A sum of squares for eight Pauli strings on two qubits

Each site has a spin ½ with Pauli matrices X, Y, Z, and a string is a product of these. Enclose the lowest eigenvalue E₀ of
  (a) H = −Z₁ − Y₂ + X₁X₂ − Z₁X₂ − Z₁Z₂ − Y₁Z₂ + X₁Y₂ − Z₁Y₂
  (b) H = Z₁ + Y₂ − X₁X₂ + Z₁X₂ + Z₁Z₂ + Y₁Z₂ − X₁Y₂ − Z₁Y₂

Bounds are rounded outwards (lower ones down, upper ones up). Unless stated otherwise, percentages come from the rounded numbers as printed.

(a) Giving each term its own lowest eigenvalue, E₀ ≥ −8. The aim is to write the energy as a constant plus squares A†A, whose means cannot be negative. In A†A, two strings with real coefficients leave a cross term only if they commute, and a relative factor i reverses that. Take
  A₁ = 2 + 3Y₂ + 3X₁X₂ + 2Z₁X₂ − 6Y₁Z₂ − 6Z₁Y₂ − 3iY₁ + 2iX₁Z₂
    A₁†A₁ = 111 + 24Y₂ + 60X₁X₂ + 26Z₁X₂ − 60Y₁Z₂ − 60Z₁Y₂ − 60Z₁ + 60X₁Y₂
  A₂ = (4 − 5i)Y₂ − 6Z₁X₂ + (3 + 7i)Z₁Z₂
    A₂†A₂ = 135 − 60Z₁Z₂ − 86Z₁X₂ − 84Y₂
Let W = A₁†A₁ + A₂†A₂, and compare it with the energy term by term:
operator | coefficient in W | in 60H
Z₁ | −60 | −60
Y₂ | 24 − 84 = −60 | −60
X₁X₂ | 60 | 60
Z₁X₂ | 26 − 86 = −60 | −60
Z₁Z₂ | −60 | −60
Y₁Z₂ | −60 | −60
X₁Y₂ | 60 | 60
Z₁Y₂ | −60 | −60
1 | 111 + 135 = 246 | 0
So 60H = W − 246. As ⟨W⟩ ≥ 0, E₀ ≥ −41/10 = −4.1.

For an upper bound, take the state (unnormalized, with Z = 1 on ↑):
  7|↑↑⟩ + (3 + 3i)|↑↓⟩ + (−1 + 2i)|↓↑⟩ + (−1 − 3i)|↓↓⟩ on sites 1 and 2, with ⟨Z₁⟩ = ⟨Y₂⟩ = ⟨Z₁X₂⟩ = 26/41, ⟨X₁X₂⟩ = −4/41, ⟨X₁Y₂⟩ = −30/41, ⟨Y₁Z₂⟩ = 20/41, ⟨Z₁Y₂⟩ = 16/41, ⟨Z₁Z₂⟩ = 18/41
This gives ⟨H⟩ = −26/41 − 26/41 − 4/41 − 26/41 − 18/41 − 20/41 − 30/41 − 16/41 = −166/41 ≤ −4.0487.

Hence −4.1 ≤ E₀ ≤ −4.0487, a gap of 1.3% of the trial energy's depth below the spectrum's mean (at 0). Numerically (uncertified) E₀ ≈ −4.0639, so the lower bound has 70% of the slack. Of the unrounded lower bound's slack in the ground state, in shares rounded to add up, the squares in turn hold 70%, 30%.

(b) Term by term, E₀ ≥ −8. Take
  A₁ = 6X₁ − iY₂ + 2iX₁X₂ − 10iY₁Z₂ + 2iX₁Y₂ − 7Y₁X₂ − Y₁Y₂
    A₁†A₁ = 195 − 20X₂ + 120Z₁Z₂ + 140Y₂ + 40Z₁X₂ − 40Z₁Y₂ − 4X₁ − 14Y₁Z₂ − 32Z₁
  A₂ = X₁X₂ + 3Z₁X₂ − X₁Y₂ + 3Z₁Y₂ + 4X₁ − 7iY₁ − 3iZ₂
    A₂†A₂ = 94 + 54Y₁Z₂ + 8X₂ + 32Z₁X₂ − 48X₁Y₂ − 48X₁X₂ − 32Z₁Y₂ − 8Y₂ + 56Z₁
Let W = 2A₁†A₁ + 5A₂†A₂:
operator | in W | in 240H
Z₁ | 2·(−32) + 5·56 = 216 | 240
Y₂ | 2·140 + 5·(−8) = 240 | 240
X₁X₂ | 5·(−48) = −240 | −240
Z₁X₂ | 2·40 + 5·32 = 240 | 240
Z₁Z₂ | 2·120 = 240 | 240
Y₁Z₂ | 2·(−14) + 5·54 = 242 | 240
X₁Y₂ | 5·(−48) = −240 | −240
Z₁Y₂ | 2·(−40) + 5·(−32) = −240 | −240
X₂ | 2·(−20) + 5·8 = 0 | 0
X₁ | 2·(−4) = −8 | 0
1 | 2·195 + 5·94 = 860 | 0
So 240H = W − 860 + 24Z₁ − 2Y₁Z₂ + 8X₁. As ⟨W⟩ ≥ 0 and no string's mean exceeds 1 in size, E₀ ≥ (−860 − 24 − 2 − 8)/240 = −3.725.

For an upper bound, take the state:
  |↑↑⟩ + (−1 − 2i)|↑↓⟩ − 7|↓↑⟩ + (−1 + 4i)|↓↓⟩ on sites 1 and 2, with ⟨Z₁⟩ = ⟨Y₂⟩ = −5/6, ⟨X₁X₂⟩ = ⟨Y₁Z₂⟩ = 1/6, ⟨X₁Y₂⟩ = 1/2, ⟨Z₁X₂⟩ = −2/9, ⟨Z₁Y₂⟩ = 13/18, ⟨Z₁Z₂⟩ = −1/2
This gives ⟨H⟩ = −5/6 − 5/6 − 1/6 − 2/9 − 1/2 + 1/6 − 1/2 − 13/18 = −65/18 ≤ −3.6111.

Hence −3.725 ≤ E₀ ≤ −3.6111, a gap of 3.2% of the trial energy's depth below the spectrum's mean (at 0). Numerically E₀ ≈ −3.6319, so the lower bound has 82% of the slack. The squares hold 15%, 38%, and the leftover terms 47%.